A quantum dot of 19 unit cubes in three layers

Layer 1:
· · · ·
A B C ·
D E F ·

Layer 2:
· · G ·
H I J K
L M N O

Layer 3:
· · · ·
P Q R ·
S · · ·

Layers are stacked along z, with x to the right and y up the page. Bound the lowest eigenvalue λ of the continuum −∇² in the union of A to S, with ψ = 0 on its surface. How much does λ rise when one cube is removed?

Bounds, including those on each rise, are rounded outwards (lower ones down, upper ones up). Gaps and rises come from the printed bounds.

Enlarging the dot lowers λ, so the enclosing 4×3×3 box gives λ ≥ π²(1/16 + 1/9 + 1/9) ≥ 2.810. The ball of the same volume 19, with a radius just under 1.6554, lies lower too (Faber–Krahn), so λ ≥ π²/1.6554² ≥ 3.601. Along a wall-to-wall chord of length ℓ, the kinetic energy is at least π²/ℓ² per unit probability. Summed over the axis-parallel chords through a point, 1/ℓ² is 1/16 + 1/9 + 1/9 = 41/144 in J; 1/16 + 1/9 + 1/4 = 61/144 in H, I, L and N; 1/9 + 1/9 + 1/4 = 17/36 in A, B, C, D and P; 1/16 + 1/4 + 1/4 = 9/16 in M; 1/9 + 1/4 + 1/4 = 11/18 in E and F; 1/9 + 1/9 + 1 = 11/9 in Q and R; and no less in G, K, O and S. So λ ≥ 41π²/144 ≥ 2.810.

A plane section, which costs at least its own lowest level (certified separately), can replace two of the chords. Each cube then pays for its section and for the chord normal to it.

normal | sections and their lower bounds | a cheapest cube | λ ≥
x | ADHLPS 3.56; CFGJNR 4.31; BEIMQ 4.69; KO 12.33 | H: 3.56 + π²/16 | 4.17
y | ABCHIJKPQR 2.10; DEFLMNOS 3.41; G 19.73 | J: 2.10 + π²/9 | 3.19
z | GHIJKLMNO 2.88; ABCDEF 3.56; PQRS 9.35 | H: 2.88 + π²/9 | 3.97

The inscribed 3×2×2 box ABCDEFHIJLMN gives λ ≤ 11π²/18 ≤ 6.032. A better trial state mixes the normalized ground states of four boxes, each extended by zero: u₁ on ABCDEFHIJLMN (3×2×2, level 6.032), u₂ on ABCHIJPQR (3×1×3, level 12.07), u₃ on HIJKLMNO (4×2×1, level 12.96) and u₄ on ADHLPS (1×2×3, level 13.44). Where they overlap, (∫uᵢuⱼ, ∫∇uᵢ·∇uⱼ) is (0.486, 2.27) for u₁u₂; (0.534, 2.97) for u₁u₃; (0.290, 1.36) for u₁u₄; (0.383, 1.61) for u₂u₃; (0.214, 1.01) for u₂u₄; (0.171, 0.719) for u₃u₄. These are rounded to the safe side, and ψ = 20u₁ + 2u₂ + u₃ + u₄ has ∫ψ² ≥ 480.57 and ∫|∇ψ|² ≤ 2854.198, so λ ≤ 5.940.

Hersch's method gives each shared face its own number p, and adds p∫ψ² over that face to the energy on one side and −p∫ψ² on the other, which changes nothing in total. Each cube then separates into intervals with these Robin coefficients at their ends (∞ at walls), and λ is at least the lowest cube's level. The table gives each interval's two coefficients and its ground state, with rounded constants and coordinates measured within the cube, and adds up the exact levels, each rounded down.

cube | x ends: ground state | y | z | level ≥
A | (∞, −0.6): sin(1.05x) | (0, ∞): cos(πy/2) | (∞, −0.3): sin(1.35z) | 1.10 + 2.46 + 1.82 = 5.38
B | (0.6, 0.3): cos(0.905x − 0.59) | (0, ∞): cos(πy/2) | (∞, −0.2): sin(1.43z) | 0.81 + 2.46 + 2.05 = 5.32
C | (−0.3, ∞): sin(1.35(1−x)) | (0, ∞): cos(πy/2) | (∞, −0.6): sin(1.05z) | 1.82 + 2.46 + 1.10 = 5.38
D | (∞, −0.7): sin(0.921x) | (∞, 0): sin(πy/2) | (∞, −0.2): sin(1.43z) | 0.84 + 2.46 + 2.05 = 5.35
E | (0.7, 0.5): cos(1.04x − 0.59) | (∞, 0): sin(πy/2) | (∞, −0.3): sin(1.35z) | 1.08 + 2.46 + 1.82 = 5.36
F | (−0.5, ∞): sin(1.17(1−x)) | (∞, 0): sin(πy/2) | (∞, −0.4): sin(1.26z) | 1.35 + 2.46 + 1.59 = 5.40
G | (∞, ∞): sin(πx) | (−3.8, ∞): sinh(3.80(1−y)) | (∞, ∞): sin(πz) | 9.86 − 14.42 + 9.86 = 5.30
H | (∞, −0.5): sin(1.17x) | (0.1, ∞): sin(1.63(1−y)) | (0.3, 1.4): cos(1.14z − 0.26) | 1.35 + 2.66 + 1.30 = 5.31
I | (0.5, 0.2): cos(0.802x − 0.56) | (0.4, ∞): sin(1.79(1−y)) | (0.2, 2.1): sin(1.21(1−z) + 0.52) | 0.64 + 3.20 + 1.46 = 5.30
J | (−0.2, 2.8): sin(1.03(1−x) + 0.35) | (0.4, 3.8): sin(1.47(1−y) + 0.37) | (0.6, 2.6): sin(1.45(1−z) + 0.51) | 1.05 + 2.15 + 2.11 = 5.31
K | (−2.8, ∞): sinh(2.78(1−x)) | (0.5, ∞): sin(1.84(1−y)) | (∞, ∞): sin(πz) | −7.72 + 3.37 + 9.86 = 5.51
L | (∞, −0.4): sin(1.26x) | (∞, −0.1): sin(1.50y) | (0.2, 2.2): sin(1.22(1−z) + 0.51) | 1.59 + 2.26 + 1.49 = 5.34
M | (0.4, 0.4): cos(0.866x − 0.43) | (∞, −0.4): sin(1.26y) | (0.3, ∞): sin(1.74(1−z)) | 0.74 + 1.59 + 3.03 = 5.36
N | (−0.4, 2.4): sin(0.783(1−x) + 0.32) | (∞, −0.4): sin(1.26y) | (0.4, ∞): sin(1.79(1−z)) | 0.61 + 1.59 + 3.20 = 5.40
O | (−2.4, ∞): sinh(2.36(1−x)) | (∞, −0.5): sin(1.17y) | (∞, ∞): sin(πz) | −5.56 + 1.35 + 9.86 = 5.65
P | (∞, 0.1): sin(1.63x) | (0.9, ∞): sin(1.99(1−y)) | (−1.4, ∞): sinh(1.14(1−z)) | 2.66 + 3.97 − 1.31 = 5.32
Q | (−0.1, 0): cosh(0.322(1−x)) | (∞, ∞): sin(πy) | (−2.1, ∞): sinh(2.03(1−z)) | −0.11 + 9.86 − 4.12 = 5.63
R | (0, ∞): cos(πx/2) | (∞, ∞): sin(πy) | (−2.6, ∞): sinh(2.57(1−z)) | 2.46 + 9.86 − 6.61 = 5.71
S | (∞, ∞): sin(πx) | (∞, −0.9): sin(0.542y) | (−2.2, ∞): sinh(2.14(1−z)) | 9.86 + 0.29 − 4.58 = 5.57

Hence λ ≥ 5.30, set by G and I, which beats the planes' 4.17. Subdividing tightens this. Each row below uses the optimal p on its grid for the lower bound, and Rayleigh–Ritz with piecewise triquadratic functions for the upper one. Graded parts grow as 1:3:5 from both ends.

parts per side | numbers p | functions | lower | upper | gap/upper | time
1 | 31 | 67 | 5.36 | 5.71 | 6.1% | 10 ms
2 equal | 352 | 839 | 5.45 | 5.64 | 3.4% | 70 ms
4 equal | 3232 | 8143 | 5.528 | 5.615 | 1.5% | 1.1 s
4 graded | 3232 | 8143 | 5.551 | 5.609 | 1.0% | 1.4 s
6 graded | 11376 | 29207 | 5.576 | 5.606 | 0.54% | 13 s

Removing a cube can only raise λ. The same method encloses the new level, here for seven of the cubes, favouring the well-occupied ones, beside the (uncertified) probability that each held before. Rises are measured from [5.576, 5.606].

removed | probability | lower | upper | rise
B | 12% | 7.94 | 8.26 | 41% to 49%
E | 12% | 7.70 | 7.97 | 37% to 43%
F | 4.3% | 6.32 | 6.43 | 12% to 16%
H | 6.1% | 6.35 | 6.47 | 13% to 17%
I | 18% | 9.00 | 9.30 | 60% to 67%
L | 5.2% | 6.30 | 6.42 | 12% to 16%
M | 14% | 8.52 | 8.83 | 51% to 59%